Diffusion coefficient of a lattice gas whose particles have two internal states

Each site of an infinite chain is empty (0) or holds one particle, in state X or Y. Strings of adjacent sites change at these rates:
X0 ⇌ 0X: 4 both ways
X ⇌ Y: 2 forward, 1 back
XX ⇌ YY: 1 forward, 1/4 back
In equilibrium the sites are independent, and 0, X, Y have probabilities 1/4, 1/4, 1/2. Particles are conserved, so there is no gap: if nothing else is conserved, hydrodynamics predicts that a wave of small wave number k relaxes at the rate Dk². Bound the Green–Kubo coefficient D.

Bounds are rounded outwards (lower ones down, upper ones up). Percentages come from the printed bounds, and the one after “at least” is rounded down.

The density is 3/4, and the particle number's variance per site is χ = 3/16. By the Varadhan–Spohn formula, Dχ is the infimum of ΣPc(d + δG)². The sum is over the forward moves, of probability P, rate c and particle displacement d, and δG is the change in any weighted count G of local patterns. G = 0 gives Dχ ≤ (1/16)(4) = 1/4, so D ≤ 4/3.

Upper bounds. Let N count a pattern, with * for any site. Scaling one count optimally removes b²/A, where b = ΣPc·d·δG and A = ΣPc·δG². For G = N(XY) − N(YX), the flux Pc splits by (d, δG), apart from (0, 0), as (0, −1): 27/256, (0, 1): 27/256, (1, 0): 1/16, (1, 1): 1/8, (1, 2): 1/16. The distinct gains from a pattern of up to 3 sites that contains no 0, alone or less its mirror image:
G | b | A | D ≤
N(XY) | 1/8 | 13/32 | 1.129
N(XXY) | 1/32 | 191/1024 | 1.306
N(XYY) | 1/16 | 63/256 | 1.249
N(XY) − N(YX) | 1/4 | 75/128 | 0.7645
N(XXY) − N(YXX) | 1/16 | 383/2048 | 1.222
N(XYY) − N(YYX) | 1/8 | 183/512 | 1.101
Together, N(XY) − N(YX), N(X*Y) − N(Y*X) and N(XYY) − N(YYX) have A = [[300,−52,154], [−52,248,64], [154,64,183]]/512 and b = (1/4, 0, 1/8). The weights −A⁻¹b = (−0.527, −0.148, 0.146) remove b·A⁻¹b, and give D ≤ 0.7277.

Lower bounds. Take other reversible rates a, of either sign, on the same moves, such that forward minus backward rates in a window equal h(window less its last site) − h(window less its first). Then ΣPa·δG = 0 for every G, and Cauchy–Schwarz gives Dχ ≥ (ΣPad)²/Σ(Pa²/c).
With each rule padded to 2 sites (an odd extra site goes on the right), take a = 1 for X0→0X, 2 for XX→YX, 1 for XY→YY, −2 for XX→YY, and otherwise 0. Then h = [X], where brackets test a pattern. So Dχ ≥ (1/16)²/(29/64), and D ≥ 4/87.
With each rule padded to 3 sites (an odd extra site goes on the right), take a = 3 for X00→0X0, 3 for X0X→0XX, 3 for X0Y→0XY, 2 for 0XX→0YX, 2 for 0XY→0YY, −2 for XX0→XY0, −2 for YX0→YY0, and otherwise 0. Then h = 3[X*] − 2[XX] − 2[XY] + [YX] + [YY]. So Dχ ≥ (3/16)²/(21/64), and D ≥ 4/7.

Optimizing over all patterns, or all such rates, within a window:
sites | independent choices of a | D ≥ | D ≤ | seconds
2 | 1 | 0.04597 | 0.7645 | <0.01
3 | 3 | 0.5714 | 0.7240 | 0.01
4 | 10 | 0.6646 | 0.7202 | 0.06
5 | 28 | 0.7099 | 0.7200 | 0.6
6 | 87 | 0.7162 | – | 0.7

So 0.7162 ≤ D ≤ 0.7200, a width of 0.53% of the upper bound. The uncorrelated estimate G = 0 is too high by at least 85%. With the same rates at other densities (a on 5 sites, G on 4):
density | bound from G = 0 | D ≥ | D ≤
1/4 | 1.334 | 1.035 | 1.056
1/2 | 1.334 | 0.8434 | 0.8613
9/10 | 1.334 | 0.6481 | 0.6536
27/28 | 1.334 | 0.6248 | 0.6283